Density-matrix bounds for singlet stannylene (SnH₂) as the orbital space grows

The model geometry, chosen for the singlet, is C2v, with these bond lengths in Å: each Sn–H 1.78. Angle: H1–Sn–H2 90°. H(M) is the Coulomb Hamiltonian of 6 electrons in the 3 highest filled orbitals of restricted Hartree–Fock/def2-TZVP (core potential on Sn) and the first M − 3 of their MP2 natural virtual orbitals, with 9 inner orbitals (4 a₁, 1 a₂, 2 b₁, 2 b₂) kept full. This finite model is defined by its integrals in double precision, and its lower bounds say nothing about the continuum.

Orbitals (C2v labels; main atomic weights; outer means beyond the valence shells):
1 (a₁): σ(Sn–H); Sn 5s 61%, H 1s 35%
2 (b₂): σ(Sn–H); H 1s 61%, Sn 5p 37%
3 (a₁): on Sn; Sn 5p 57%, Sn 5s 24%
4 (b₂): σ*(Sn–H); Sn 5p 58%, H 1s 37%
5 (b₁): Sn 5pπ
6 (a₁): σ*(Sn–H); H 1s 45%, Sn 5p 37%
7 (a₁): outer Sn d
8 (b₂): outer
9 (b₁): outer Sn d
10 (a₁): outer
11 (a₂), 12 (b₂): outer Sn d
13 (a₁): outer Sn s
14 (a₁): outer Sn d
15 (b₂): outer

E(M) is its lowest singlet eigenvalue, in millihartree (mEh) from the Hartree–Fock determinant Φ, at −214.4752 hartree. How tight are the lower bounds at M = 4, 5, 6, 7, 11, 12 and 15, and does a bound for one space hold in the next?

Energy bounds are rounded outwards (lower ones down, upper ones up), and the tabulated MP2, CCSD and CCSD(T) energies towards E. The gaps and percentages that follow come from the printed numbers, and are rounded up where marked ≤.

⟨H⟩ is linear in the one- and two-electron density matrices (the moments), so its minimum under conditions that every state obeys is a lower bound, here certified in interval arithmetic. The minimizing moments are called the optimum. With annihilators a, occupations n = a†a and their total N, ⟨B†B⟩ ≥ 0 for any linear combination B of monomials aa (D), a†a† (Q) or a†a (G). For aaa (T1) or a†aa (T2), the three-electron terms cancel in ⟨B†B + BB†⟩ ≥ 0. The moments are spin-invariant, and obey the sum rules ⟨X(N − 6)⟩ = ⟨XS_z⟩ = 0 for X = 1 or a†a.

The MP2 occupations of orbitals 4 to 15 are 0.021, 0.017, 0.015, 0.0077, 0.0049, 0.0049, 0.0048, 0.0045, 0.0032, 0.0029, 0.0018, 0.0018. Full CI gives the trial states Ψ, which are numerically exact.
M | determinants | totally symmetric singlet functions | distinct moments | E ≤
4 | C(4,3)² = 16 | 6 | 50 | −9.6004
5 | C(5,3)² = 100 | 18 | 70 | −23.6798
6 | C(6,3)² = 400 | 56 | 135 | −44.3171
7 | C(7,3)² = 1,225 | 152 | 245 | −51.7756
11 | C(11,3)² = 27,225 | 2,361 | 1,075 | −74.444
12 | C(12,3)² = 48,400 | 4,067 | 1,515 | −82.17
15 | C(15,3)² = 207,025 | 16,683 | 3,795 | −95.86

Lower bounds, each with its gap over the correlation energy −E(M) and its seconds (– was not run):
M | DQ | DQG | DQG+T1 | DQG+T1+T2
4 | −9.6005 (≤ 0.0011%, 0.02) | −9.6005 (≤ 0.0011%, 0.04) | −9.6005 (≤ 0.0011%, 0.05) | −9.6005 (≤ 0.0011%, 0.09)
5 | −29.02 (23%, 0.04) | −24.019 (1.4%, 0.07) | −23.8024 (0.52%, 0.1) | −23.6823 (0.011%, 0.2)
6 | −74.2 (67%, 0.05) | −47.95 (8.2%, 0.09) | −45.016 (1.6%, 0.2) | −44.3370 (0.045%, 0.5)
7 | −138.3 (167%, 0.07) | −61.64 (19%, 0.1) | −54.21 (4.7%, 0.3) | −51.9064 (0.25%, 1.2)
11 | −289 (288%, 1.2) | −90.55 (22%, 1.3) | −85.40 (15%, 4.0) | −74.812 (0.49%, 41)
12 | −300 (265%, 2.5) | −96.71 (18%, 3.1) | −93.56 (14%, 12) | –
15 | −341 (256%, 30) | −108.27 (13%, 36) | – | –
At M = 4 there are only two holes, for which Q is exact.

At M = 5 (moments are uncertified), the DQG optimum violates T1, for example on orbitals 1 [σ(Sn–H)], 3 [on Sn], 4 [σ*(Sn–H)] and 5 [Sn 5pπ]. Take B₁ = a₅↑a₄↓a₄↑, B₂ = a₅↑a₃↓a₃↑ and B₃ = a₅↑a₃↑a₁↓ (braces are anticommutators).
rounded mean of | Ψ | DQG
{B₁†, B₁} = n₄↑n₄↓n₅↑ + (1−n₄↑)(1−n₄↓)(1−n₅↑) = 1 − n₄↑ − n₄↓ − n₅↑ + n₄↑n₄↓ + n₄↑n₅↑ + n₄↓n₅↑ | 0.9620 | 0.9632
{B₂†, B₂} = n₃↑n₃↓n₅↑ + (1−n₃↑)(1−n₃↓)(1−n₅↑) | 0.0070 | 0.0070
{B₃†, B₃} = n₁↓n₃↑n₅↑ + (1−n₁↓)(1−n₃↑)(1−n₅↑) | 0.0043 | 0.0040
{B₁†, B₂} = [n₅↑ + (1−n₅↑)]a†₄↑a†₄↓a₃↓a₃↑ = a†₄↑a†₄↓a₃↓a₃↑ | −0.0704 | −0.0722
{B₁†, B₃} = [n₅↑ + (1−n₅↑)]a†₄↑a†₄↓a₃↑a₁↓ = a†₄↑a†₄↓a₃↑a₁↓ | −0.0059 | −0.0071
{B₂†, B₃} = −[n₃↑n₅↑ − (1−n₃↑)(1−n₅↑)]a†₃↓a₁↓ = (1 − n₃↑ − n₅↑)a†₃↓a₁↓ | −0.0024 | −0.0026
For B = B₁ + 11B₂ + 8B₃, the last column gives ⟨B†B + BB†⟩ = 0.9632 + 121×0.0070 + 64×0.0040 − 22×0.0722 − 16×0.0071 − 176×0.0026 = −0.0934, against 0.0186 in Ψ. Alone, this 3×3 block gives E ≥ −23.968, closing 15% of the gap.

At M = 5, the DQG optimum violates T2, for example on orbitals 2 [σ(Sn–H)], 3 [on Sn] and 4 [σ*(Sn–H)]. Take B₁ = a†₄↓a₃↑a₂↑ and B₂ = a†₃↓a₄↑a₂↑.
rounded mean of | Ψ | DQG
{B₁†, B₁} = n₂↑n₃↑(1−n₄↓) + (1−n₂↑)(1−n₃↑)n₄↓ = n₄↓ + n₂↑n₃↑ − n₂↑n₄↓ − n₃↑n₄↓ | 0.9680 | 0.9679
{B₂†, B₂} = n₂↑(1−n₃↓)n₄↑ + (1−n₂↑)n₃↓(1−n₄↑) | 0.0052 | 0.0050
{B₁†, B₂} = −[n₂↑ + (1−n₂↑)]a†₃↑a†₃↓a₄↓a₄↑ = −a†₃↑a†₃↓a₄↓a₄↑ | 0.0704 | 0.0722
In the last column the cross term's size exceeds the Cauchy–Schwarz limit √(0.9679×0.0050) = 0.0696. For B = B₁ − 12B₂, ⟨B†B + BB†⟩ = 0.9679 + 144×0.0050 − 24×0.0722 = −0.0449, against 0.0272 in Ψ. Alone, this 2×2 block gives E ≥ −24.004, closing 4.4% of the gap.

At M = 6, the DQG optimum violates T1, for example on orbitals 2 [σ(Sn–H)], 3 [on Sn], 4 [σ*(Sn–H)] and 5 [Sn 5pπ]. Take B₁ = a₅↓a₅↑a₄↑, B₂ = a₄↑a₃↓a₃↑ and B₃ = a₄↑a₂↓a₂↑.
rounded mean of | Ψ | DQG
{B₁†, B₁} = n₄↑n₅↑n₅↓ + (1−n₄↑)(1−n₅↑)(1−n₅↓) = 1 − n₄↑ − n₅↑ − n₅↓ + n₄↑n₅↑ + n₄↑n₅↓ + n₅↑n₅↓ | 0.9549 | 0.9557
{B₂†, B₂} = n₃↑n₃↓n₄↑ + (1−n₃↑)(1−n₃↓)(1−n₄↑) | 0.0262 | 0.0211
{B₃†, B₃} = n₂↑n₂↓n₄↑ + (1−n₂↑)(1−n₂↓)(1−n₄↑) | 0.0097 | 0.0083
{B₁†, B₂} = [n₄↑ + (1−n₄↑)]a†₅↑a†₅↓a₃↓a₃↑ = a†₅↑a†₅↓a₃↓a₃↑ | −0.1277 | −0.1380
{B₁†, B₃} = [n₄↑ + (1−n₄↑)]a†₅↑a†₅↓a₂↓a₂↑ = a†₅↑a†₅↓a₂↓a₂↑ | −0.0027 | 0.0145
{B₂†, B₃} = [n₄↑ + (1−n₄↑)]a†₃↑a†₃↓a₂↓a₂↑ = a†₃↑a†₃↓a₂↓a₂↑ | 0.0079 | 0.0076
For B = B₁ + 5B₂ − 4B₃, the last column gives ⟨B†B + BB†⟩ = 0.9557 + 25×0.0211 + 16×0.0083 − 10×0.1380 − 8×0.0145 − 40×0.0076 = −0.1840, against 0.1937 in Ψ. Alone, this 3×3 block gives E ≥ −47.76, closing 5.2% of the gap.

At M = 6, the DQG optimum violates T2, for example on orbitals 2 [σ(Sn–H)], 3 [on Sn] and 4, 6 [σ*(Sn–H)]. Take B₁ = a†₆↓a₆↑a₂↑ and B₂ = a†₆↓a₄↑a₃↑.
rounded mean of | Ψ | DQG
{B₁†, B₁} = n₂↑n₆↑(1−n₆↓) + (1−n₂↑)(1−n₆↑)n₆↓ = n₆↓ + n₂↑n₆↑ − n₂↑n₆↓ − n₆↑n₆↓ | 0.0063 | 0.0029
{B₂†, B₂} = n₃↑n₄↑(1−n₆↓) + (1−n₃↑)(1−n₄↑)n₆↓ | 0.0082 | 0.0029
{B₁†, B₂} = [(1−n₆↓) + n₆↓]a†₂↑a†₆↑a₄↑a₃↑ = a†₂↑a†₆↑a₄↑a₃↑ | −0.0059 | −0.0050
In the last column the cross term's size exceeds the Cauchy–Schwarz limit √(0.0029×0.0029) = 0.0029. For B = B₁ + B₂, ⟨B†B + BB†⟩ = 0.0029 + 0.0029 − 2×0.0050 = −0.0042, against 0.0027 in Ψ. Alone, this 2×2 block gives E ≥ −47.87, closing 2.2% of the gap.

The best bounds enclose the fall in E at each step. The last two columns name the first trial state that lies below the smaller space's lower bound.
step | at least | at most | undercuts DQG | undercuts DQ
4 → 5 | −9.6005 − (−23.6798) = 14.0793 | −9.6004 − (−23.6823) = 14.0819 | M = 5 | M = 5
5 → 6 | −23.6823 − (−44.3171) = 20.6348 | −23.6798 − (−44.3370) = 20.6572 | M = 6 | M = 6
6 → 7 | −44.3370 − (−51.7756) = 7.4386 | −44.3171 − (−51.9064) = 7.5893 | M = 7 | M = 11
7 → 11 | −51.9064 − (−74.444) = 22.5376 | −51.7756 − (−74.812) = 23.0364 | M = 11 | none here
11 → 12 | −74.812 − (−82.17) = 7.358 | −74.444 − (−93.56) = 19.116 | M = 15 | none here
12 → 15 | −93.56 − (−95.86) = 2.3 | −82.17 − (−108.27) = 26.1 | none here | none here
So a bound does not carry over: the best one for M = 4, 5, 6, 7, 11 or 12 is provably false in the next space.

Floating-point approximations, and the side of E(M) on which the bounds put them:
M | MP2 | CCSD | CCSD(T)
4 | −6.9 above | −9.6004 undecided | −9.6004 undecided
5 | −14.3 above | −23.643 above | −23.655 above
6 | −26.9 above | −44.210 above | −44.258 above
7 | −33.6 above | −51.28 above | −51.611 above
11 | −53.1 above | −73.55 above | −74.19 above
12 | −58.1 above | −81.21 above | −81.92 above
15 | −69.0 above | −94.64 above | −95.55 above
With all 50 virtual orbitals, MP2 gives −87.7.